The hyperfine ground state of a quantum dot with 220 nuclei

A spin 1/2, S₁, has H = Σ A S₁·I (model values, MHz) with 1 × ⁷⁵As (I = 3/2, A = 30), 1 × ⁷⁵As (I = 3/2, A = 24), 6 × ¹¹⁵In (I = 9/2, A = 10), 12 × ²⁷Al (I = 5/2, A = 8), 100 × ⁷¹Ga (I = 3/2, A = 6) and 100 × ²⁷Al (I = 5/2, A = 4). Bound the lowest energy E₀.

Bounds are rounded outwards (lower ones down, upper ones up), term by term in the sums for δ and for the coupled state. Errors come from the printed bounds.

E₀ is at least the sum of the minima of H's parts, and for spins a ≤ b a dot product lies between −a(b+1) and ab. Nucleus by nucleus, E₀ ≥ −30×(1/2)×(3/2 + 1) − 24×(1/2)×(3/2 + 1) − 6×10×(1/2)×(9/2 + 1) − 12×8×(1/2)×(5/2 + 1) − 100×6×(1/2)×(3/2 + 1) − 100×4×(1/2)×(5/2 + 1) = −1850.5.

Call the groups' total spins S₂ to S₇. A star of bonds has no sign problem, so by Perron–Frobenius the ground state has each at its largest size, K = 3/2 for S₂, 3/2 for S₃, 6×9/2 = 27 for S₄, 12×5/2 = 30 for S₅, 100×3/2 = 150 for S₆ and 100×5/2 = 250 for S₇. Lieb–Mattis gives its total spin, S = |3/2 + 3/2 + 27 + 30 + 150 + 250 − 1/2| = 919/2. The collinear state gives E₀ ≤ −(1/2)×(30×3/2 + 24×3/2 + 10×27 + 8×30 + 6×150 + 4×250) = −1245.5, and group by group E₀ ≥ −30×(1/2)×(3/2 + 1) − 24×(1/2)×(3/2 + 1) − 10×(1/2)×(27 + 1) − 8×(1/2)×(30 + 1) − 6×(1/2)×(150 + 1) − 4×(1/2)×(250 + 1) = −1286.5.

Slice the couplings into nested layers, each with one coupling to a sum of spins S(…):
  6 S₁·S₂ ≥ −6×(1/2)×(3/2 + 1) = −7.5
  14 S₁·S(2,3) ≥ −14×(1/2)×(3 + 1) = −28
  2 S₁·S(2,3,4) ≥ −2×(1/2)×(30 + 1) = −31
  2 S₁·S(2,3,4,5) ≥ −2×(1/2)×(60 + 1) = −61
  2 S₁·S(2…6) ≥ −2×(1/2)×(210 + 1) = −211
  4 S₁·S(2…7) ≥ −4×(1/2)×(460 + 1) = −922
So E₀ ≥ −1260.5.

For spin 1/2 and A > 0 the ground state has every group up and the central spin down, mixed with single flip-flops. Its energy is −ΣAK/2 − δ, where the secular equation reads δ = Σ A²K/(2ΣAK + 2δ − A). Here 2ΣAK = 4982 and A²K = 30²×3/2 = 1350, 24²×3/2 = 864, 10²×27 = 2700, 8²×30 = 1920, 6²×150 = 5400, 4²×250 = 4000. The right side falls with δ, so upper and lower bounds alternate, starting from half the largest A:
  δ ≤ 15 gives δ ≥ 1350/4982 + 864/4988 + 2700/5002 + 1920/5004 + 5400/5006 + 4000/5008 ≥ 0.27 + 0.173 + 0.539 + 0.383 + 1.078 + 0.798 = 3.241
  δ ≥ 3.241 gives δ ≤ 1350/4958.482 + 864/4964.482 + 2700/4978.482 + 1920/4980.482 + 5400/4982.482 + 4000/4984.482 ≤ 0.273 + 0.175 + 0.543 + 0.386 + 1.084 + 0.803 = 3.264
So E₀ ≥ −(4982/4 + 3.264) = −1248.764, and E₀ ≤ −1248.741.

From above, couple spins of sizes a and b to c (a ⊗ b → c), step by step. In a coupled state Sᵢ acts as gᵢS(X) (projection theorem), with g = 1 at first. Joining X to Y adds the energy G times the product S(X)·S(Y), where G = Σ A gᵢgⱼ over the bonds between them:
  Align S(2…7) to 460: g = 3/920 for spin 3/2, 27/460 for spin 27, 3/46 for spin 30, 15/46 for spin 150 and 25/46 for spin 250.
  S₁ with S(2…7), 1/2 ⊗ 460 → 919/2: product (211599.75 − 0.75 − 212060)/2 = −230.5, G = 30×(3/920) + 24×(3/920) + 10×(27/460) + 8×(3/46) + 6×(15/46) + 4×(25/46) = 2491/460, energy < −1248.20.
So E₀ ≤ −1248.20, with S = 919/2.

Diagonalizing 7 states certifies −1248.7604 ≤ E₀ ≤ −1248.7603 MHz. Measured from the upper end, and relative to the 3.2603 that it gains below the collinear state, the errors are 18457% for nuclei, 1158% for groups, 360% for layers, 0.11% for δ's lower bound on E₀ and 17% for the coupled state. At total Sᶻ = 919/2, ⟨Sᶻ⟩ ≈ −0.499 for S₁, 1.500 for S₂, 1.500 for S₃, 27.000 for S₄, 30.000 for S₅, 150.000 for S₆ and 250.000 for S₇, which add up to it apart from rounding.